Exactly solvable pieces for the spin-1 Heisenberg model on a 4/13-depleted square lattice, J = (1, 1, 1)

Spins 1 sit on an infinite square lattice with 4/13 of its sites removed. Its 2D cell has nine sites (A, B1 to B4, C1 to C4), and C1(−1,0) is C1 shifted by (−1,0) cells. Each cell's twelve bonds form three symmetry classes:
class 1, J₁ = 1: B1–C4, B2–C1, B3–C3, B4–C2 (making dimers)
class 2, J₂ = 1: A–C1(−1,0), A–C2, A–C3(0,−1), A–C4(−1,−1) (making four-arm stars)
class 3, J₃ = 1: B1–B2, B1–B3, B2–B4, B3–B4 (making squares)
H = Σ J Sᵢ·Sⱼ counts each bond once, with ħ = 1. Bound the ground-state energy per site, e.

Decimal bounds are rounded outwards (lower ones down, upper ones up). Gaps and percentages come from the printed numbers.

Let cₖ be the mean of ⟨S·S⟩ over class k. The classes have 4/9, 4/9 and 4/9 bonds per site, so e = (4/9)c₁ + (4/9)c₂ + (4/9)c₃. An operator inequality on a small piece, averaged over its symmetry copies, constrains c₁, c₂ and c₃ in any state. Minimizing e under such constraints gives a lower bound. A piece's sites are numbered as listed, and a sum of spins shares its letter with its quantum number.

Single bonds allow −2 ≤ c₁, c₂, c₃ ≤ 1, so e ≥ −8/3, with the optimum c = (−2, −2, −2).

Stars.
(a) On the two-arm star {C1, B2, A(1,0)}, K = S₂+S₃ and T = S₁+K give S₁·K = (1/2)T(T+1) − (1/2)K(K+1) − 1, with minimum −3 at (K, T) = (2, 1) (next −2 at (1, 0), then −1 at (1, 1) and (2, 2)). Its bonds 1–2 (class 1) and 1–3 (class 2) give c₁ + c₂ ≥ −3, which the last optimum's −4 violates.
(b) On the three-arm star {B1, B2, B3, C4}, K = S₂+S₃+S₄ and T = S₁+K give S₁·K = (1/2)T(T+1) − (1/2)K(K+1) − 1, with minimum −4 at (K, T) = (3, 2) (next −3 at (2, 1), then −2 at (1, 0)). Its bonds 1–4 (class 1) and 1–2, 1–3 (class 3) give c₁ + 2c₃ ≥ −4, which the last optimum's −6 violates.
(c) On the four-arm star {A, C2, C1(−1,0), C3(0,−1), C4(−1,−1)}, K = S₂+S₃+S₄+S₅ and T = S₁+K give S₁·K = (1/2)T(T+1) − (1/2)K(K+1) − 1, with minimum −5 at (K, T) = (4, 3) (next −4 at (3, 2), then −3 at (2, 1)). Its four bonds of class 2 give 4c₂ ≥ −5, which the last optimum's −8 violates.
By (a), (b) and (c), e = (2/9)(c₁ + c₂) + (2/9)(c₁ + 2c₃) + (1/18)(4c₂) ≥ −2/3 − 8/9 − 5/18 = −11/6, now at c = (−7/4, −5/4, −9/8).

Complete multipartite pieces.
(d) On the square {B1, B4, B2, B3} (opposite corners first), K = S₁+S₂, L = S₃+S₄ and T = K+L give K·L = (1/2)T(T+1) − (1/2)L(L+1) − (1/2)K(K+1), with minimum −6 at (K, L, T) = (2, 2, 0) (next −5 at (2, 2, 1)). Its four bonds of class 3 give 4c₃ ≥ −6, which the last optimum's −9/2 satisfies.
They gain nothing, as c = (−7/4, −5/4, −9/8) still satisfies the one inequality kept for these pieces.

Trial states give upper bounds.
Put B2, B3, C2 and C4 down and A, B1, B4, C1 and C3 up, reversing with each step along the first or second axis. Then 4 of 4, 4 of 4 and 4 of 4 bonds are antiparallel, so c = (−1, −1, −1) and e ≤ −4/3 < −1.3333.
On each antiparallel bond, with i up and j down, now apply exp(−2iθ SˣᵢSʸⱼ), and write s = sin θ, u = cos θ. These gates commute, and a partner of spin S shortens a site's mean spin by u^(2S). Summing 2S over a site's partners gives m = 8 (A), 6 (B1, B2, B3, B4) and 4 (C1, C2, C3, C4). With g = uᵐ⁻¹, a gated bond's ⟨S·S⟩ is multiplied by gᵢgⱼ + s(gᵢ + gⱼ):
  c₁ = −u⁸ − su³ − su⁵
  c₂ = −u¹⁰ − su³ − su⁷
  c₃ = −u¹⁰ − 2su⁵
At s = 0.19, c ≈ (−1.2164, −1.1789, −1.1787) and e ≤ −1.5884.
Or isolate the four-arm star {A, C2, C1(−1,0), C3(0,−1), C4(−1,−1)} and the square {B1, B4, B2, B3}, repeated in every cell. Rotation-averaged ground states make all other bonds vanish. On {A, C2, C1(−1,0), C3(0,−1), C4(−1,−1)}, the levels are those of (c). On {B1, B4, B2, B3}, the levels are those of (d). So e ≤ (−5 − 6)/9 = −11/9 < −1.2222.

Each row keeps the pieces above it, except in the last column. Gaps run from the exact fractions above to the −1.5884 of the gated state, relative to its magnitude.
pieces added | inequalities kept for these pieces (the strongest for each left side) | e ≥ | gap | e ≥ from these and single bonds
single bonds | 6 | −2.6667 | 68% | −2.6667
stars | 5 | −1.8334 | 15% | −1.8334
complete multipartite pieces | 1 | −1.8334 | 15% | −2.4445
The last column also rests on:
  for complete multipartite pieces, e = (4/9)c₁ + (4/9)c₂ + (1/9)(4c₃) ≥ −8/9 − 8/9 − 2/3 = −22/9
Of the inequalities kept in all rows together, two aren't printed above, as no bound in the table needs them.

So −1.8334 ≤ e ≤ −1.5884. The gated state leaves slack 0.6047 in (a), 0.4262 in (b) and 0.2844 in (c). Multiplied by 2/9, 2/9 and 1/18, that is 55%, 39% and 6% of the gap of 0.2450. With e ≤ −1.5884, the inequalities above force c₁ ≤ −0.823; −1.250 ≤ c₂ ≤ −0.573; −1.500 ≤ c₃ ≤ −0.573.